Ground-state bootstrap of three coupled Kerr oscillators with one-photon driving

Bosonic modes a, b and c have, with no cut-off on the number of quanta,
  H = a†²a² − a†a − 0.5(a† + a) + b†²b² − b†b − 0.5(b† + b) + c†²c² − c†c − 0.5(c† + c) + 2a†b†ab + 2b†c†bc + 2a†c†ac.
Bound its lowest eigenvalue E₀ on both sides.

Bounds, including derived ones, are rounded outwards (lower ones down, upper ones up). Widths and growth factors come from the printed numbers, and keep two significant digits.

Means are taken in a ground state, averaged over (b, c) → (c, b), (a, b) → (b, a) and complex conjugation, so they are real. The equations of motion are
  [a, H] = 2a†a² + 2b†ab + 2c†ac − a − 0.5
  [b, H] = 2a†ab + 2b†b² + 2c†bc − b − 0.5
  [c, H] = 2a†ac + 2b†bc + 2c†c² − c − 0.5
Stationarity, ⟨[O, H]⟩ = 0, gives
  O = a: 2⟨a†a²⟩ + 2⟨b†ab⟩ + 2⟨c†ac⟩ − ⟨a⟩ − 0.5 = 0
  O = a²: 4⟨a†a³⟩ + 4⟨b†a²b⟩ + 4⟨c†a²c⟩ − ⟨a⟩ = 0
  O = ab: 4⟨a†a²b⟩ + 4⟨b†ab²⟩ + 4⟨c†abc⟩ − 0.5⟨a⟩ − 0.5⟨b⟩ = 0
  O = b: 2⟨a†ab⟩ + 2⟨b†b²⟩ + 2⟨c†bc⟩ − ⟨b⟩ − 0.5 = 0
  O = c: 2⟨a†ac⟩ + 2⟨b†bc⟩ + 2⟨c†c²⟩ − ⟨c⟩ − 0.5 = 0
No operator lowers the ground energy, so ⟨O†[H, O]⟩ ≥ 0:
  O = a: −2⟨a†²a²⟩ − 2⟨a†b†ab⟩ − 2⟨a†c†ac⟩ + ⟨a†a⟩ + 0.5⟨a⟩ ≥ 0
  O = a†: 2⟨a†²a²⟩ + 2⟨a†b†ab⟩ + 2⟨a†c†ac⟩ + 3⟨a†a⟩ + 2⟨b†b⟩ + 2⟨c†c⟩ − 0.5⟨a⟩ − 1 ≥ 0
  O = a†a: 0.5⟨a⟩ ≥ 0
  O = a†b: 0.5⟨a†ab⟩ − 0.5⟨b†ab⟩ + 0.5⟨b⟩ ≥ 0

For a short certificate, H equals −2.31 + v†Gv, where the positive pivots of G's Gaussian elimination show that it is a sum of squares:
  v = (a†a + b†b + c†c, c, b, a, c†, b†, a†, 1), G = [1, 0.197, 0.197, 0.197, −0.197, −0.197, −0.197, −1.27; 0.197, 0.481, −0.058, −0.058, 0, 0, 0, −0.455; 0.197, −0.058, 0.481, −0.058, 0, 0, 0, −0.455; 0.197, −0.058, −0.058, 0.481, 0, 0, 0, −0.455; −0.197, 0, 0, 0, 0.059, 0.058, 0.058, 0.152; −0.197, 0, 0, 0, 0.058, 0.059, 0.058, 0.152; −0.197, 0, 0, 0, 0.058, 0.058, 0.059, 0.152; −1.27, −0.455, −0.455, −0.455, 0.152, 0.152, 0.152, 2.133], pivots ≈ 1.0, 0.44, 0.42, 0.39, 0.0020, 0.0015, 0.0013, 0.010
So E₀ ≥ −2.31.

By themselves, squares O†O with O above degree 2 add nothing, since their leading terms can't cancel. They count in the rows that impose both ⟨O†O⟩ ≥ 0 and ⟨O†[H, O]⟩ ≥ 0. The table has the least and greatest ⟨H⟩ that the constraints allow, for all O up to a degree, from exactly checked semidefinite duals. The width between them is relative to 0.466, the best upper bound's gain over the best coherent state, whose energy is about −1.736.

constraints | free moments | lower | upper | width | seconds
squares only | 28 | −2.2053 | none | — | 0.05
both, degree 2 | 29 | −2.2051 | −1.817 | 0.83 | 0.1
both, degree 3 | 89 | −2.2015345 | −2.20153251 | 4.3×10⁻⁶ | 3

A trial state with 18 oscillator states a mode gives E₀ ≤ −2.2015331. With constraints left out at degree 3, each bound's distance from the opposite end of the best interval, [−2.2015345, −2.2015331], grows by the factor in brackets:

restriction | lower | upper
O above degree 2 only annihilates | −2.2036 (×1500) | −2.185 (×8300)
O above degree 2 has at most one creation operator | −2.2031 (×1100) | −2.1933 (×4100)
no O above degree 2 mixes modes | −2.2051 (×2500) | −1.817 (×1.9×10⁵)
⟨O†[H, O]⟩ ≥ 0 only to degree 2, stationarity kept | −2.20200 (×330) | −2.1942 (×3700)
⟨O†O⟩ only to degree 2 | −2.2038 (×1600) | −2.1964 (×2600)

With ⟨H⟩ at most the trial state's energy, the constraints bound other means, beside uncertified values.

mean of | certified at degree 3 | an optimum with squares only
a†a | [0.41902, 0.41903] | 0.42
a†²a² | [0.08402, 0.08403] | 0.084
a† + a | [1.13376, 1.13377] | 1.13
a†² + a² | [0.39808, 0.39810] | 0.39
a†b + b†a | [0.83804, 0.83806] | 0.84
a†b† + ab | [0.39808, 0.39810] | 0.39
a†b†ab | [0.08402, 0.08403] | 0.084

The best coherent state, rounded to a = 0.6, b = 0.6 and c = 0.6, gives E₀ ≤ −1.713. The ratio ⟨a†²a²⟩/⟨a†a⟩² is in [0.4785, 0.4786], so the number distribution is narrower than Poisson's. The variance of a + a† is in [0.9506, 0.9508], below the vacuum's 1. The covariance of a†a and b†b is negative, in [−0.09157, −0.09154].